Weighted Anderson clusters for a spin-½ Heisenberg strip with three sites, one triangle and one square per cell

Each cell n ∈ ℤ has spins aₙ, bₙ and cₙ of length ½ (ħ = 1), and

H = Σₙ [aₙ·bₙ + bₙ·aₙ₊₁ + aₙ·cₙ + cₙ·aₙ₊₂ + bₙ·bₙ₊₁ + cₙ·cₙ₊₁].

Bound the ground-state energy per cell, e, by sharing each coupling among its copies in a finite cluster, equally and then optimally.

Gaps come from the printed, rounded bounds.

If the translates of K add up to H, then e is at least K's lowest level. All bounds are verified and rounded outwards. On the consecutive sites b₁, c₁, a₂, b₂, c₂, a₃ (written b₁…a₃), equal shares give

K = a₂·b₂ + (1/2) (b₁·a₂ + b₂·a₃) + a₂·c₂ + c₁·a₃ + b₁·b₂ + c₁·c₂.

The sectors of K begin at −2.4004 for total spin 0 (5 multiplets), −1.899 for 1 (9), −0.465 for 2 (5) and 1.5 for 3 (1). So e ≥ −2.401.

The lowest multiplet has ⟨b₁·a₂⟩ = 0.07 and ⟨b₂·a₃⟩ = −0.06. To first order, moving part of a positive coupling to a copy with a higher mean raises the level. Optimizing and rounding gives

K = a₂·b₂ + b₁·a₂ + a₂·c₂ + c₁·a₃ + b₁·b₂ + c₁·c₂.

The sectors of K begin at −(3 + √3)/2 ≈ −2.36603 for total spin 0, −1.938 for 1, −0.607 for 2 and 1.5 for 3. So e ≥ −2.367.

Matrix-product states of bond dimension χ give e ≤ −1.330 (χ = 2), −1.501 (χ = 4), −1.570 (χ = 8), −1.595 (χ = 16), −1.602 (χ = 32) and −1.603 (χ = 48). For 12 of the 24 clusters tried, picked by their results, the table has the lower bound with equal shares, that level's total spin, and the bound with optimized shares. A gap is the distance to −1.603 as a fraction of |e| ≈ 1.603.

cluster | spins | states | equal shares | total spin | gap | optimized | gap | time
b₁…a₃ | 6 | 64 | −2.401 | 0 | 50% | −2.367 | 48% | 0.02 s
a₁…a₃ | 7 | 128 | −2.159 | ½ | 35% | −2 | 25% | 0.03 s
a₁…b₃ | 8 | 256 | −2.048 | 0 | 28% | −1.887 | 18% | 0.04 s
b₁…a₄ | 9 | 512 | −1.882 | ½ | 17% | −1.772 | 11% | 0.09 s
a₁…a₄ | 10 | 1024 | −1.872 | 1 | 17% | −1.763 | 10% | 0.1 s
b₁…b₄ | 10 | 1024 | −1.884 | 0 | 18% | −1.749 | 9.1% | 0.2 s
c₁…c₄ | 10 | 1024 | −1.979 | 0 | 23% | −1.771 | 10% | 0.2 s
a₁…b₄ | 11 | 2048 | −1.827 | ½ | 14% | −1.735 | 8.2% | 0.2 s
b₁…a₅ | 12 | 4096 | −1.835 | 0 | 14% | −1.719 | 7.2% | 0.4 s
a₁…a₅ | 13 | 8192 | −1.825 | ½ | 14% | −1.700 | 6.1% | 0.7 s
a₁…b₅ | 14 | 16384 | −1.786 | 0 | 11% | −1.689 | 5.4% | 2 s
c₁…a₆ | 14 | 16384 | −1.843 | 0 | 15% | −1.678 | 4.7% | 3 s

So −1.678 ≤ e ≤ −1.603. The lower bound comes from the row c₁…a₆, by a separate certificate that is not printed. Optimized, b₁…a₄ already beats the −1.786 of 14 spins with equal shares.

On c₁…a₆, the rounded shares below, listed from left to right, prove e ≥ −1.679. This cluster's −1.678 in the table above uses the shares before rounding. At the optimum, some state of the lowest level gives all copies of a term one mean. The means are uncertified.

term | copies' means at equal shares | new shares | common mean at the optimum | trial state
aₙ·bₙ | −0.60, −0.06, −0.05, −0.04 | 0.05, 0.38, 0.34, 0.23 | −0.082 | 0.140
bₙ·aₙ₊₁ | −0.04, −0.05, −0.06, −0.60 | 0.23, 0.34, 0.38, 0.05 | −0.082 | −0.373
aₙ·cₙ | −0.12, −0.32, −0.43, −0.58 | 0.23, 0.38, 0.31, 0.08 | −0.390 | −0.356
cₙ·aₙ₊₂ | −0.58, −0.43, −0.32, −0.12 | 0.08, 0.31, 0.38, 0.23 | −0.390 | −0.352
bₙ·bₙ₊₁ | −0.33, −0.51, −0.33 | 0.27, 0.46, 0.27 | −0.434 | −0.357
cₙ·cₙ₊₁ | −0.34, −0.35, −0.35, −0.34 | 0.14, 0.36, 0.36, 0.14 | −0.299 | −0.305

Periodic rings have the uncertified energies per cell −1.3264 for 3 cells (above [−1.678, −1.603]), −1.6926 for 4 (below) and −1.5297 for 5 (above).

With coupling J on cₙ·cₙ₊₁, the cluster b₁…a₃ has these rounded best shares. The upper bounds use χ ≤ 16.

J | equal-share bound | shares of bₙ·aₙ₊₁ | e ≥ | e ≤
0.25 | −2.313 | 1, 0 | −2.257 | −1.406
0.5 | −2.326 | 1, 0 | −2.277 | −1.457
1.5 | −2.549 | 1, 0 | −2.527 | −1.759
2 | −2.763 | 1, 0 | −2.75 | −1.939